Boundary terms in a cluster bound for the periodic Anderson model on the chain at n = 2

Spin-½ electrons move on an infinite one-dimensional lattice. Each site i also has a second orbital, labelled i′. The bonds are j–(j+1). Each site has two bonds.

  H = −Σ_bonds t T_ij + Σ_sites [U₂ d_i′ + ε′ n_i′ − v T_ii′],

with T_ij = Σ_σ (c†_iσ c_jσ + h.c.), n_i = n_i↑ + n_i↓ and d_i = n_i↑ n_i↓. Here t = 1, U₂ = 4, ε′ = −1 and v = 0.75. There are n = 2 electrons per site, and e is the ground-state energy per site.

Take 3 consecutive sites, numbered 1 to 3. Which equalities between the means of equivalent operators raise its lower bound on e most, once the weights of H's own terms are optimized?

Bounds are rounded outwards (lower ones down, upper ones up). Gaps and percentages come from the printed numbers.

Averaging a ground state over the lattice's symmetries keeps its energy and gives equivalent terms equal means. So if a cluster operator h has the same total coefficient, for each type of term, as one cell of H − μ Σ (n_i + n_i′), then e − 2μ = ⟨h⟩, which is at least the lowest level λ of h over all sectors of particle number and Sᶻ. Each bound has its own best μ, and a cluster's means refer to a mixture of the lowest states of h with the right density. The cluster has the bonds 12 23. Equal weights give
  h = −0.25(T_11′ + T_22′ + T_33′) − 0.5(T_12 + T_23) + (4/3)(d_1′ + d_2′ + d_3′) − (1/3)(n_1′ + n_2′ + n_3′) − μ[(1/3)(n_1 + n_1′ + n_2 + n_2′ + n_3 + n_3′)],
and e ≥ −2.7855 at μ ≈ 0.00. The largest sector has 400 states. Some of the means that should agree are (uncertified)
  d_1′ 0.036, d_2′ 0.017;
  n_1′ 0.899, n_2′ 0.968;
  T_11′ 1.069, T_22′ 0.544;
  n_1 1.106, n_2 1.022.
The optimized weights, at μ = 0.11, round to
  h = −0.03(T_11′ + T_33′)/2 − 0.72 T_22′ − (T_12 + T_23)/2 + 0.16(d_1′ + d_3′)/2 + 3.84 d_2′ − 0.05(n_1′ + n_3′)/2 − 1.06 n_2′ − 0.11 n_2.
With 0, 1, 2, … electrons the lowest levels are about 0.00, −1.53, −2.60, −2.84, −2.870, −2.897, −2.903, −2.892, −2.84, −2.78, −2.39, −1.40, 1.56. The proved minimum gives e ≥ −2.9026 + 0.11 × 2 = −2.6826. A separate certificate, not shown, has less rounded coefficients, and its own minimum over all particle numbers gives −2.6825.

Upper bounds come from trial states. Uncorrelated sites, filled at random so as to minimize just the on-site terms, have energy about −1.8860. A Hartree–Fock state in a doubled cell (local spins up to 0.44 per orbital, hardly any net spin) gives e ≤ −2.5130. Matrix-product states of bond dimension 16, 40 and 100 give e ≤ −2.5400, −2.5490 and −2.5500. A gap is the distance from a lower bound to −2.5500, relative to the energy −1.8860 + 2.5500 = 0.6640 gained over the uncorrelated sites.

If operators F and G are equivalent in the lattice, a multiple of F − G may be added to h, and the best one forces ⟨F⟩ = ⟨G⟩. Below, operators are averaged over the permutations generated by (1 3). We write S_i for the spin at i, X_ij = Σ_σ (c†_iσ c_jσ + h.c.) n_i,−σ, Y_ij = Σ_σ (c†_iσ c_jσ + h.c.)(n_i,−σ − n_j,−σ)², S_ij = ½ c†_i σ c_j + h.c. (σ being the Pauli matrices) and R_kij = c†_k↑ c†_k↓ (c_i↓ c_j↑ + c_j↓ c_i↑) + h.c. For the five types of operator whose means disagree most, among simple ones on up to three orbitals, imposing just the most violated relation gives
  S_1′·S_12′ − S_2′·S_1′2, with mean 0.187: e ≥ −2.6817;
  n_1 S_2·S_2′ − n_2 S_1·S_1′, with mean 0.146: e ≥ −2.6690;
  S_2·S_2′ − S_1·S_1′, with mean 0.131: e ≥ −2.6632;
  n_1′ S_2·S_2′ − n_2′ S_1·S_1′, with mean 0.115: e ≥ −2.6653;
  T_1′2 − T_12′, with mean 0.105: e ≥ −2.6781.
Each step below makes such trials and keeps the best, reoptimizing all coefficients.
step | F | G | ⟨F⟩, ⟨G⟩ before | both after | lower bound | its rise as a share of the starting gap
1 | S_2·S_2′ | S_1·S_1′ | −0.132, −0.263 | −0.151 | −2.6632 | 15%
2 | T_1′2 | T_12′ | −0.027, −0.090 | −0.076 | −2.6610 | 1.7%
3 | X_2′1 | X_1′2 | 0.106, 0.045 | 0.093 | −2.6467 | 11%
4 | Y_11′ | Y_22′ | 0.612, 0.519 | 0.507 | −2.6450 | 1.3%
5 | X_2′1′ | X_1′2′ | −0.100, −0.125 | −0.102 | −2.6447 | 0.2%
6 | n_2 T_12′ | n_1 T_1′2 | −0.317, −0.335 | −0.318 | −2.6440 | 0.5%
7 | n_2 S_1·S_2′ | n_1 S_1′·S_2 | 0.071, 0.031 | 0.016 | −2.6437 | 0.2%
8 | R_11′2 | R_212′ | 0.230, 0.216 | 0.218 | −2.6431 | 0.5%
9 | S_1′·S_12 | S_2′·S_12 | 0.025, 0.010 | 0.014 | −2.6426 | 0.4%
10 | d_1 S_1′·S_2′ | d_2 S_1′·S_2′ | −0.077, −0.084 | −0.075 | −2.6425 | 0.1%
11 | S_2′·S_1′2 | S_1′·S_12′ | 0.150, 0.143 | 0.154 | −2.6424 | 0.1%

At step 2 the largest mismatch, 0.067 between X_21′ and X_12′, would have gained 0.0005, against 0.0022 for the one kept.

Optimizing the weights of H's terms imposes 4 relations and gives −2.6825. Whole families (on any orbitals, primed or not), with P_ij = c†_i↑ c†_i↓ c_j↓ c_j↑ + h.c., add to that:
family | more relations | lower bound | share of that gap closed
+ n_k S_i·S_j | 6 | −2.6625 | 15%
+ S_i·S_j | 2 | −2.6632 | 15%
+ X_ij | 6 | −2.6693 | 10%
+ n_i d_j | 6 | −2.6722 | 7.8%
+ P_ij | 2 | −2.6732 | 7.0%
+ n_i n_j | 2 | −2.6732 | 7.0%
+ n_k n_i n_j | 2 | −2.6736 | 6.7%
+ n_k T_ij | 6 | −2.6755 | 5.3%
+ d_k T_ij | 6 | −2.6755 | 5.3%
+ Y_ij | 2 | −2.6756 | 5.2%
+ d_k S_i·S_j | 6 | −2.6765 | 4.5%
+ d_i | 1 | −2.6781 | 3.3%
+ T_ij | 1 | −2.6781 | 3.3%
+ d_i d_j | 2 | −2.6781 | 3.3%
+ S_k·S_ij | 6 | −2.6786 | 2.9%
+ R_kij | 6 | −2.6794 | 2.3%
+ the families on up to two orbitals together | 24 | −2.6442 | 29%
+ the families on up to three orbitals together | 62 | −2.6414 | 31%
The first eight families' largest mismatches at the optimized weights are n_1 S_2·S_2′ −0.141 against n_2 S_1·S_1′ −0.287; S_2·S_2′ −0.132 against S_1·S_1′ −0.263; X_2′1 0.110 against X_1′2 0.015; n_1 d_2 0.187 against n_2 d_1 0.121; P_1′2 −0.0002 against P_12′ −0.017; n_1′ n_2 0.995 against n_1 n_2′ 0.975; n_1 n_1′ n_2 0.805 against n_1 n_2 n_2′ 0.759; n_2′ T_1′2 0.009 against n_1′ T_12′ −0.093.
The last row took 14 s from a warm start, and the eleven chosen relations reach 98% of its gain over their starting point.

The gap 0.0914 of the best bound splits among the terms of H by the difference of their uncertified means:
term | coefficient per site | mean in the bound | in the best trial state | part of the gap
d_i′ | 4 | 0.0241 | 0.0308 | 0.0268
n_i′ | −1 | 0.9509 | 0.9232 | 0.0277
T_ii′ | −0.75 | 0.7244 | 0.8964 | −0.1290
T_ij | −1 | 1.2435 | 1.0778 | 0.1657
These approximate parts add up to 0.0912.

Result: −2.6414 ≤ e ≤ −2.5500, a gap of 14%. The lower bound comes from adding the families on up to three orbitals together, by a separate certificate that is not shown. The best mean-field energy found, −2.5130, is too high by 0.0370 to 0.1284.